How low can the lattice energy of rigid-ion ZnWO₄ be, over all crystal structures?

Ions are modelled as classical hard spheres with central point charges: Zn²⁺ of radius 0.6 Å, W⁶⁺ of radius 0.6 Å and O²⁻ of radius 1.4 Å. Two ions that don't overlap have the energy Z_i Z_j/r, with r in Å, so the unit is e²/(4πε₀ Å), about 14.4 eV. The radii only define a model, which needn't reproduce a real compound. Bound E₀, the infimum of the Ewald energy per formula unit over all periodic arrangements with the composition ZnWO₄, at any density and with any cell.

Bounds are rounded outwards (lower ones down, upper ones up), and the separate crystals' energies up. Gaps come from the printed bounds, as does the final percentage saved, which is rounded up.

Onsager spreads each charge over its ion's surface. By Newton's theorem no pair energy changes, and the total with the self-energies Z²/(2R) is a nonnegative field energy. So E₀ ≥ −(4/0.6 + 36/0.6 + 16/1.4)/2 ≈ −(6.6667 + 60 + 11.4286)/2 ≥ −39.1. Shells of like sign may overlap, since that only lowers their repulsion. So the cations' shells can grow by δ if the anions' shrink by δ. The best δ solves 4/(0.6 + δ)² + 36/(0.6 + δ)² = 16/(1.4 − δ)², and δ = 0.63 gives E₀ ≥ −(4/1.23 + 36/1.23 + 16/0.77)/2 ≈ −(3.252 + 29.2683 + 20.7792)/2 ≥ −26.65.

The contact distances are Zn–Zn 1.2, Zn–W 1.2, Zn–O 2, W–W 1.2, W–O 2, O–O 2.8, and the radius ratios are 0.43 and 0.43. Each structure type (or its antitype) below has its free parameters tuned within a range and is shrunk until ions touch. Only the nearest shells are listed.
type | O around Zn | O around W | touching, to 0.5% | volume (Å³) | E, at most
TlAlF₄ (c/a = 1.72) | 8 at 3.17, 8 at 3.98 | 6 at 2.00, 16 at 4.47 | W–O | 110 | −20.200
zircon (c/a = 1.05) | 4 at 2.00, 4 at 3.68 | 4 at 2.00, 4 at 2.74 | Zn–O, W–O, O–O | 85.6 | −20.068
The first is P4/mmm with a = 4.000 and c/a = 1.72, Zn at (1/2, 1/2, 1/2), W at (0, 0, 0), O at (0, 1/2, 0) and (0, 0, 0.291). Separate crystals, ZnO (rock salt type, −3.4951) + WO₃ (ReO₃ type, −17.9079), give −21.403, which is lower.
The TlAlF₄ type lies 6.45 above the better smearing bound. No shells overlap in it, so all of that is field energy.

More generally, replace each pair energy by a smooth h_ij(r) that is no larger beyond contact. If the matrix of Fourier transforms ĥ_ij(k) is positive semidefinite, the sum of h over all pairs and self-pairs is a sum of squares over k, so E₀ ≥ −[h_ZnZn(0) + h_WW(0) + 4h_OO(0)]/2. A semidefinite program takes h_ij as a Gaussian-smoothed pair energy plus a polynomial in r² times a Gaussian, and interval arithmetic verifies it. Its dual is the relaxed optimum, a set of neighbour shells (uncertified, and counted only above 0.02 neighbours) that no crystal need have. Gaps are relative to the best lattice energy found.
method | O touching Zn | O touching W | h_ZnZn(0), h_WW(0), h_OO(0) | lower bound | gap | seconds (per Gaussian width)
ionic radii | – | – | 6.667, 60.000, 2.857 | −39.1 | 83% | –
shifted radii | – | – | 3.252, 29.268, 5.195 | −26.65 | 25% | –
degree 3 | 2.79 | 8.37 | 2.3868, 21.4808, 5.2785 | −22.50 | 5.1% | 0.5
degree 7 | 2.61 | 7.84 | 2.394, 21.542, 5.035 | −22.038 | 3.0% | 0.6
degree 15 | 2.59 | 7.76 | 2.394, 21.542, 5.014 | −21.996 | 2.8% | 1.8
degree 23 | 2.58 | 7.75 | 2.3935, 21.5418, 5.0134 | −21.995 | 2.8% | 3.0
So −21.995 ≤ E₀ ≤ −21.403.

nearest shells | relaxed optimum | TlAlF₄ type
Zn around Zn | 8.34 at 3.74, 4.21 at 4.58 | 4 at 4.00, 4 at 5.66
W around Zn | 0.63 at 3.74, 5.09 at 7.36 | 8 at 4.45, 16 at 7.20
O around Zn | 2.58 at 2.00, 8.78 at 3.91 | 8 at 3.17, 8 at 3.98
W around W | 10 at 3.74, 4.21 at 4.58 | 4 at 4.00, 4 at 5.66
O around W | 7.75 at 2.00, 26.3 at 3.91 | 6 at 2.00, 16 at 4.47
O around O | 12.2 at 2.80, 12.3 at 4.21 | 6 at 2.83, 0.5 at 2.88
Without the hard cores between like charges, the bound falls to −23.91, and the optimum has O–O pairs at 2.07.

So forming ZnWO₄ from the separate crystals above can save at most 2.8% of their lattice energy.